An expectation value from energy bounds for a well with exponential walls

(a) A particle on the line has H = −d²/dx² + V with V = 9e^(−2x) + (1/4)e^x + (1/2)e^(2x) (ħ²/2m = 1). E₀ is its lowest energy. Enclose ⟨e^(−2x)⟩₀, the average in the eigenstate of energy E₀.
(b) As in (a), with V = 9e^(−2x) + (1/4)e^x + e^(2x).
(c) As in (a), with V = 9e^(−2x) + (1/4)e^x + 4e^(2x).

Bounds are rounded outwards (lower ones down, upper ones up). Gaps and percentages come from the rounded numbers as printed.

(a) Put y = e^(−x) > 0, so that y′ = −y and V = 9y² + 1/(4y) + 1/(2y²).

If H + λO ≥ e, then E₀ + λ⟨O⟩₀ ≥ e. With an upper bound on E₀, each sign of λ bounds ⟨O⟩₀ from one side. Here O = y². Take ψ = φ = y⁴ e^(−7y), so that ψ′/φ = 7y − 4. Averaging over the normalized φ², ⟨yⁿ⁺¹⟩/⟨yⁿ⟩ = (n + 8)/14, so ⟨1/y²⟩ = 14/3, ⟨1/y⟩ = 2, ⟨y⟩ = 4/7 and ⟨y²⟩ = 18/49. Then
  kinetic = ⟨49y² − 56y + 16⟩ = 18 − 32 + 16 = 2
  potential = ⟨9y² + 1/(4y) + 1/(2y²)⟩ = 162/49 + 1/2 + 7/3 = 1805/294
and E₀ ≤ 2 + 1805/294 = 2393/294 < 8.14. That decimal is used below.

For real W(x), integrating ‖ψ′ + Wψ‖² by parts gives H = A†A + U, with A = d/dx + W and U = V + W′ − W². As A†A ≥ 0, H ≥ inf U, and a number lies under U if the difference can be written with no negative term.

With λ = 9, V becomes 18y² + 1/(4y) + 1/(2y²). For W = 7/(10y) − 25y/6,
  W′ = 25y/6 + 7/(10y) and W² = 625y²/36 − 35/6 + 49/(100y²)
  U = 23y²/36 + 25y/6 + 35/6 + 19/(20y) + 1/(100y²)
  y²(U − 249/25) = 23y⁴/36 + 25y³/6 − 619y²/150 + 19y/20 + 1/100 = (y − 9/20)²(23y²/36 + 569y/120 + 11/960) + y/8000 + 983/128000 ≥ 0
so H + 9O ≥ 249/25 = 9.96. Hence ⟨O⟩₀ ≥ (249/25 − 8.14)/9 = 91/450 > 0.202.

With λ = −4, V becomes 5y² + 1/(4y) + 1/(2y²). For W = 7/(10y) − 67y/30,
  W′ = 67y/30 + 7/(10y) and W² = 4489y²/900 − 469/150 + 49/(100y²)
  U = 11y²/900 + 67y/30 + 469/150 + 19/(20y) + 1/(100y²)
  y²(U − 151/25) = 11y⁴/900 + 67y³/30 − 437y²/150 + 19y/20 + 1/100 = y(y − 2/3)²(11y/900 + 3037/1350) + (109/1350)(y − 1/3)² + 97y/24300 + 1/972 ≥ 0
so H − 4O ≥ 151/25 = 6.04. Hence ⟨O⟩₀ ≤ (151/25 − 8.14)/(−4) = 21/40 = 0.525.

So 0.202 ≤ ⟨e^(−2x)⟩₀ ≤ 0.525, a gap of 112% of the observable's standard deviation (0.289). Numerically (uncertified) ⟨e^(−2x)⟩₀ ≈ 0.3314. On the same scale the lower bound misses it by 45%, and the upper by 67%.

(b) Put y = e^(−x) > 0, so that y′ = −y and V = 9y² + 1/(4y) + 1/y².

Take ψ = φ = y⁴ e^(−6y), so that ψ′/φ = 6y − 4. Averaging over the normalized φ², ⟨yⁿ⁺¹⟩/⟨yⁿ⟩ = (n + 8)/12, so ⟨1/y²⟩ = 24/7, ⟨1/y⟩ = 12/7, ⟨y⟩ = 2/3 and ⟨y²⟩ = 1/2. Then
  kinetic = ⟨36y² − 48y + 16⟩ = 18 − 32 + 16 = 2
  potential = ⟨9y² + 1/(4y) + 1/y²⟩ = 9/2 + 3/7 + 24/7 = 117/14
and E₀ ≤ 2 + 117/14 = 145/14 < 10.358.

With λ = 9, V becomes 18y² + 1/(4y) + 1/y². For W = 1/y − 21y/5,
  W′ = 21y/5 + 1/y and W² = 441y²/25 − 42/5 + 1/y²
  U = 9y²/25 + 21y/5 + 42/5 + 5/(4y)
  y(U − 157/12) = 9y³/25 + 21y²/5 − 281y/60 + 5/4 = (y − 1/2)²(9y/25 + 86/75) + (256/75)(y − 17/32)² ≥ 0
so H + 9O ≥ 157/12 > 13.083. Hence ⟨O⟩₀ ≥ (157/12 − 145/14)/9 = 229/756 > 0.302.

With λ = −4, V becomes 5y² + 1/(4y) + 1/y². For W = 1/y − 11y/5,
  W′ = 11y/5 + 1/y and W² = 121y²/25 − 22/5 + 1/y²
  U = 4y²/25 + 11y/5 + 22/5 + 5/(4y)
  y(U − 39/5) = 4y³/25 + 11y²/5 − 17y/5 + 5/4 = (y − 3/4)²(4y/25 + 199/200) + (289/200)(y − 47/68)² ≥ 0
so H − 4O ≥ 39/5 = 7.8. Hence ⟨O⟩₀ ≤ (39/5 − 145/14)/(−4) = 179/280 < 0.640.

So 0.302 ≤ ⟨e^(−2x)⟩₀ ≤ 0.640, a gap of 96% of the observable's standard deviation (0.352). Numerically (uncertified) ⟨e^(−2x)⟩₀ ≈ 0.4420. On the same scale the lower bound misses it by 40%, and the upper by 56%.

(c) Put y = e^(−x) > 0, so that y′ = −y and V = 9y² + 1/(4y) + 4/y².

Take ψ = φ = y⁶ e^(−7y), so that ψ′/φ = 7y − 6. Averaging over the normalized φ², ⟨yⁿ⁺¹⟩/⟨yⁿ⟩ = (n + 12)/14, so ⟨1/y²⟩ = 98/55, ⟨1/y⟩ = 14/11, ⟨y⟩ = 6/7 and ⟨y²⟩ = 39/49. Then
  kinetic = ⟨49y² − 84y + 36⟩ = 39 − 72 + 36 = 3
  potential = ⟨9y² + 1/(4y) + 4/y²⟩ = 351/49 + 7/22 + 392/55 = 78741/5390
and E₀ ≤ 3 + 78741/5390 = 94911/5390 < 17.61. That decimal is used below.

With λ = 8, V becomes 17y² + 1/(4y) + 4/y². For W = 2/y − 41y/10,
  W′ = 41y/10 + 2/y and W² = 1681y²/100 − 82/5 + 4/y²
  U = 19y²/100 + 41y/10 + 82/5 + 9/(4y)
  y(U − 564/25) = 19y³/100 + 41y²/10 − 154y/25 + 9/4 = (y − 2/3)²(19y/100 + 757/354) + (3267/1475)(y − 455/594)² ≥ 0
so H + 8O ≥ 564/25 = 22.56. Hence ⟨O⟩₀ ≥ (564/25 − 17.61)/8 = 99/160 > 0.618.

With λ = −3, V becomes 6y² + 1/(4y) + 4/y². For W = 2/y − 12y/5,
  W′ = 12y/5 + 2/y and W² = 144y²/25 − 48/5 + 4/y²
  U = 6y²/25 + 12y/5 + 48/5 + 9/(4y)
  y(U − 289/20) = 6y³/25 + 12y²/5 − 97y/20 + 9/4 = (6/25)y(y − 5/6)² + (14/5)(y − 43/48)² + 17/5760 ≥ 0
so H − 3O ≥ 289/20 = 14.45. Hence ⟨O⟩₀ ≤ (289/20 − 17.61)/(−3) = 79/75 < 1.054.

So 0.618 ≤ ⟨e^(−2x)⟩₀ ≤ 1.054, a gap of 81% of the observable's standard deviation (0.539). Numerically (uncertified) ⟨e^(−2x)⟩₀ ≈ 0.8115. On the same scale the lower bound misses it by 36%, and the upper by 45%.